A wire network of seven cells at flux 1/10 per square

1 · · 2 ·
3 4 5 6 7

Equal digits mark the unit squares of one cell, and thin wires follow the cells' outlines. With f = 1/10 flux quanta per square, bound the lowest eigenvalue λ of (−i d/ds − a)², where a is the vector potential along a wire and junctions are Kirchhoff. In a superconductor, λ sets the Little–Parks shift of Tc.

Bounds are rounded outwards (lower ones down, upper ones up). Percentages come from the printed bounds.

From the picture's lower left corner, the junctions are at A(0, 1), B(1, 1), C(2, 1), D(3, 1), E(4, 1), F(1, 0), G(2, 0), H(3, 0), I(4, 0). A ring of length P whose flux is δ from an integer costs at least (2πδ/P)². Share out each wire's kinetic energy among rings:

cells enclosed | wires | P | flux | level | share | share×level ≥
1 | AB AB′ | 4 | 1/10 | π²/400 | 1/2 | 0.0123
2 | DE DE′ | 4 | 1/10 | π²/400 | 1/2 | 0.0123
7 | EI EI′ | 4 | 1/10 | π²/400 | 1/2 | 0.0123
1, 3 | AB′ AF BF | 6 | 1/5 | π²/225 | 1/2 | 0.0219
3, 4 | AB AF BC CG FG | 6 | 1/5 | π²/225 | 1/2 | 0.0219
4, 5 | BC BF CD DH FG GH | 6 | 1/5 | π²/225 | 1/2 | 0.0219
6, 7 | DE DH EI′ HI | 6 | 1/5 | π²/225 | 1/2 | 0.0219
2, 5, 6 | CD CG DE′ EI GH HI | 8 | 3/10 | 9π²/1600 | 1/2 | 0.0277

No wire's shares may exceed 1 in all, and each wire collects share×level from every ring through it. The phase θ is for later.

wire | cells beside it | ℓ | θ = 2πf∫x dy | share used | cost per probability
AB | 1, 3 | 1 | 0 | 1 | 0.0123 + 0.0219 = 0.0342
AB′ | 1 | 3 | −π/5 | 1 | 0.0123 + 0.0219 = 0.0342
AF | 3 | 2 | 0 | 1 | 0.0219 + 0.0219 = 0.0438
BC | 4 | 1 | 0 | 1 | 0.0219 + 0.0219 = 0.0438
BF | 3, 4 | 1 | −π/5 | 1 | 0.0219 + 0.0219 = 0.0438
CD | 5 | 1 | 0 | 1 | 0.0219 + 0.0277 = 0.0496
CG | 4, 5 | 1 | −2π/5 | 1 | 0.0219 + 0.0277 = 0.0496
DE | 2, 6 | 1 | 0 | 1 | 0.0123 + 0.0219 = 0.0342
DE′ | 2 | 3 | −π/5 | 1 | 0.0123 + 0.0277 = 0.0400
DH | 5, 6 | 1 | −3π/5 | 1 | 0.0219 + 0.0219 = 0.0438
EI | 6, 7 | 1 | −4π/5 | 1 | 0.0123 + 0.0277 = 0.0400
EI′ | 7 | 3 | −π | 1 | 0.0123 + 0.0219 = 0.0342
FG | 4 | 1 | 0 | 1 | 0.0219 + 0.0219 = 0.0438
GH | 5 | 1 | 0 | 1 | 0.0219 + 0.0277 = 0.0496
HI | 6 | 1 | 0 | 1 | 0.0219 + 0.0277 = 0.0496

The cheapest wire bounds the whole, so λ ≥ 0.0342, set by AB, AB′, DE and EI′. From above, London's trial state has constant modulus. If its phase winds (0, 0, 0, 0, 0, 0, 0) times around the cells, its loop currents 2πj obey Kirchhoff's equations, with lengths as resistances and winding − flux as the source:

4j₁ − j₃ = −1/10
4j₂ − j₆ = −1/10
−j₁ + 4j₃ − j₄ = −1/10
−j₃ + 4j₄ − j₅ = −1/10
−j₄ + 4j₅ − j₆ = −1/10
−j₂ − j₅ + 4j₆ − j₇ = −1/10
−j₆ + 4j₇ = −1/10

Thus j ≈ (−0.036640, −0.039415, −0.046558, −0.049593, −0.051813, −0.057661, −0.039415), and Σj×(right side) ≈ 0.0321095. Times 4π², over the total length 22, this gives λ ≤ 0.05762. The windings (0, 0, 0, 0, 1, 0, 0) give the next-lowest value, 0.3924.

Solving on each wire gives an exact count. The levels below k² number Σ⌊kℓ/π⌋ plus the negative pivots of the Hermitian matrix with diagonal Σ cot kℓ and off-diagonals −Σexp(iθ)/sin kℓ.

Here every kℓ is below π, so only the pivots count.

k | pivots, A to I | count
0.2394 | 7.17, 9.19, 10.4, 11.7, 7.88, 5.40, 5.39, 5.40, 0.0036 | 0
0.2395 | 7.16, 9.18, 10.3, 11.7, 7.88, 5.40, 5.38, 5.40, −0.00099 | 1

The count gives 0.057312 ≤ λ ≤ 0.057361. The rings reach 60% of that upper bound, and London's exceeds it by 0.45%.

The three methods at this and other fields:

flux f | rings' bound, best shares | λ | London's bound | windings
1/12 | 0.0256 | 0.0398 to 0.0399 | 0.0401 | (0, 0, 0, 0, 0, 0, 0)
1/10 | 0.0368 | 0.057312 to 0.057361 | 0.0577 | (0, 0, 0, 0, 0, 0, 0)
1/6 | 0.100 | 0.157 to 0.158 | 0.161 | (0, 0, 0, 0, 0, 0, 0)
1/4 | 0.170 | 0.301 to 0.302 | 0.361 | (0, 0, 0, 0, 0, 0, 0)
1/3 | 0.145 | 0.385 to 0.386 | 0.486 | (0, 0, 1, 0, 0, 1, 0)
5/12 | 0.214 | 0.446 to 0.447 | 0.534 | (0, 0, 1, 0, 0, 1, 0)
1/2 | 0.327 | 0.462 to 0.463 | 0.567 | (0, 1, 1, 0, 1, 0, 1)